Casimir inequalities for a spin-(½, 5/2, 1) Heisenberg strip with three sites, five squares and one pendant spin per cell

Each cell n ∈ ℤ has spins aₙ, bₙ and cₙ of lengths ½, 5/2 and 1 (ħ = 1), and

H = Σₙ [aₙ·bₙ + aₙ·cₙ + cₙ·aₙ₊₂ + aₙ·aₙ₊₁ + cₙ·cₙ₊₁].

Bound the ground-state energy per cell, e, in exact rationals by adding angular momenta.

Bounds and percentage ranges are rounded outwards (lower ends down, upper ends up), but a fraction's decimal after ≈ is rounded to the nearest. The gap and percentages come from the printed bounds.

Averaged over n, let x = ⟨aₙ·bₙ⟩, y = ⟨aₙ·cₙ + cₙ·aₙ₊₂⟩/2, z = ⟨aₙ·aₙ₊₁⟩ and u = ⟨cₙ·cₙ₊₁⟩, so that e = x + 2y + z + u. A block here is two groups of spins, with one coupling inside each and one between them. The pairs in a group of total length A add up to [A(A + 1) − Σs(s + 1)]/2, and groups of lengths A ≥ B have a scalar product in [−B(A + 1), AB]. A block's lowest level, averaged over its images under the lattice's symmetries, is a linear inequality on the means, and a linear program combines these.

Single bonds give x ≥ −7/4, y ≥ −1, z ≥ −3/4 and u ≥ −2, so e ≥ −7/4 − 2 − 3/4 − 2 = −13/2 = −6.5.

Blocks of three spins:
- a₁·(b₁ + a₂) ≥ −½×(3 + 1), so x + z ≥ −2 (the last optimum had −5/2).
- a₃·(c₁ + c₃) ≥ −½×(2 + 1), so y ≥ −3/4 (was −1).
- c₂·(c₁ + c₃) ≥ −1×(2 + 1), so u ≥ −3/2 (was −2).
Then e = (x + z) + 2y + u ≥ −2 − 3/2 − 3/2 = −5. An optimal point is x = −3/2, y = −3/4, z = −1/2, u = −3/2.

Blocks of four spins:
- a₃·(c₁ + b₃ + c₃) ≥ −½×(9/2 + 1), so x + 2y ≥ −11/4 (was −3).
- a₂·(a₁ + b₂ + a₃) ≥ −½×(7/2 + 1), so x + 2z ≥ −9/4 (was −5/2).
- a₃·(c₁ + a₂ + c₃) ≥ −½×(5/2 + 1), so 2y + z ≥ −7/4 (was −2).
- c₂·(c₁ + a₂ + c₃) ≥ −1×(5/2 + 1), so y + 2u ≥ −7/2 (was −15/4).
Then e = (7/12)(x + 2y) + (5/12)(x + 2z) + (1/6)(2y + z) + (1/2)(y + 2u) ≥ −77/48 − 15/16 − 7/24 − 7/4 = −55/12 ≈ −4.5833. An optimal point is x = −17/12, y = −2/3, z = −5/12, u = −17/12.

Blocks of five spins:
- a₃·(c₁ + a₂ + b₃ + c₃) ≥ −½×(5 + 1), so x + 2y + z ≥ −3 (was −19/6).
Then e = (1/4)(x + 2y) + (1/2)(x + 2y + z) + (1/4)(x + 2z) + (1/2)(y + 2u) ≥ −11/16 − 3/2 − 9/16 − 7/4 = −9/2 = −4.5. An optimal point is x = −7/4, y = −1/2, z = −1/4, u = −3/2. Such blocks of six gain nothing in x, y, z and u alone.

All two-group blocks of up to six among nine consecutive spins (ordered a₁, b₁, c₁, a₂, …), with 18 unknowns, stay at −9/2.

From above, take products of blocks in which two groups at full length are coupled to their least total spin. The projection theorem gives the moments, and a bond between blocks has their product. Periods of 1, 2 and 3 cells were searched.
- Single spins, repeated every two cells: point a₁, b₂, c₂ up and b₁, c₁, a₂ down. Then x = −5/4, y = −1/2, z = −1/4 and u = −1, so e ≤ −7/2 = −3.5.
- Pairs, repeated every two cells: couple b₁ with a₁ to total spin 2, pointing up, so that ⟨a₁·b₁⟩ = −7/4, ⟨bᶻ₁⟩ = 7/3 and ⟨aᶻ₁⟩ = −1/3; likewise b₂ with a₂, pointing down; point c₁ up and c₂ down. Then x = −7/4, y = −1/3, z = −1/9 and u = −1, so e ≤ −127/36 ≈ −3.5278.
- Up to five spins, repeated every two cells: couple b₁ + c₁ (spin 7/2) with a₁ to total spin 3, pointing up, so that ⟨a₁·b₁⟩ = −45/28, ⟨a₁·c₁⟩ = −9/14, ⟨bᶻ₁⟩ = 135/56, ⟨cᶻ₁⟩ = 27/28 and ⟨aᶻ₁⟩ = −3/8; likewise b₂ + c₂ with a₂, pointing down. Then x = −45/28, y = (−2×9/14 − 2×81/224)/4 = −225/448, z = −9/64 and u = −729/784, so e ≤ −11547/3136 ≈ −3.6821.

Numerically, locally translation-invariant density matrices on 8 spins certify e ≥ −4.264 (4 s for the best cluster tried), and a matrix-product state of bond dimension 32 certifies e ≤ −4.144 (2 s). The gap between the rational bounds −9/2 and −11547/3136 is 0.818, about 20% of |e| ≈ 4.144. By the numerical bounds, the rational lower bound's own error is 28 to 44% of that gap.

The matrix-product state has x = −1.553, y = −0.533, z = −0.243 and u = −1.282 (uncertified). Its excess over −9/2, which includes its own error, is the sum of each inequality's slack times its multiplier:

inequality | slack | multiplier | product
x + 2y ≥ −11/4 | 0.131 | 1/4 | 0.033
x + 2y + z ≥ −3 | 0.138 | 1/2 | 0.069
x + 2z ≥ −9/4 | 0.211 | 1/4 | 0.053
y + 2u ≥ −7/2 | 0.403 | 1/2 | 0.202

These products, from the rounded means, add up to 0.357.